A Delsarte–Yudin test of 8 mutually unbiased bases in dimension 8 as a ground state of 1/(r² + 1)² on ℂP⁷

N = 64 pure states of a system with 8 levels act as classical particles. Unit vectors x and y have the distance r = √(1 − |⟨x,y⟩|²). The energy E sums 1/(r² + 1)² over all 2016 pairs, and E₀ is its minimum. The candidate is 8 of the 9 mutually unbiased bases that are known to exist here.

Bounds are rounded outwards (lower ones down, upper ones up). Unlike other decimals, differences from a bound (also as percentages) use its printed value.

A vector is orthogonal to the 7 others of its basis, and has squared overlap 1/8 with the 56 in other bases.

With t = |⟨x,y⟩|², a pair has f(t) = 1/(2 − t)². The zonal polynomials of ℂP⁷ are P₁ = (8t − 1)/7, P₂ = (45t² − 18t + 1)/28, P₃ = (220t³ − 165t² + 30t − 1)/84, … Decimals are calculated from unrounded values, and then rounded.
t | partners n | f | P₁ | P₂ | P₃
0 | 7 | 1/4 | −1/7 | 1/28 | −1/84
1/8 | 56 | 64/225 | 0 | −5/256 | 11/1536
So E/N = ½ Σ n f = 15911/1800. The candidate's structure factors S_k = 1 + Σ n P_k are S₁ = 0, S₂ = 5/32, S₃ = 253/192, so it's a 1-design. Any configuration's S_k are sums of squares, and for h = Σ c_k P_k,
2E/N = 64c₀ − h(1) + Σ n (f − h) + Σ_(k≥1) c_k S_k.
A bound needs h ≤ f and c₁, c₂, … ≥ 0.

Interpolating f at its own 0, 1/8, 1/8 gives Newton coefficients 1/4, 62/225, 752/3375, and h = 34889/121500 + (9947/33750) P₁ + (21056/151875) P₂. It proves E₀/N ≥ 8.8286, and misses the candidate by (c₂S₂)/2 ≈ 0.0108.

With S₁ = 0 the 63 partners have the mean t = 1/9, so Jensen's inequality suggests a tangent there. At t = 1/9, f = 81/289 and f′ = 1458/4913, so the tangent is h = 5589/19652 + (5103/19652) P₁. The slack f − h = (81/4913)(t − 1/9)²(53 − 18t)/(2 − t)² is nonnegative on [0, 1). Hence E₀/N ≥ (64c₀ − h(1))/2 = (64 × 5589/19652 − 2673/4913)/2, and
8.8287 ≤ E₀/N ≤ 8.8395.

These bounds differ by 0.0108, which is 4.8% of the 0.227 saved over random positions. Of the slack, 88.0% comes from t = 0 and 12.0% from t = 1/8. The candidate is not a ground state: numerical descent reaches a verified E/N ≤ 8.8338, which is below the candidate's E/N by 0.00564, or 52% of the gap. So 8.8287 ≤ E₀/N ≤ 8.8338.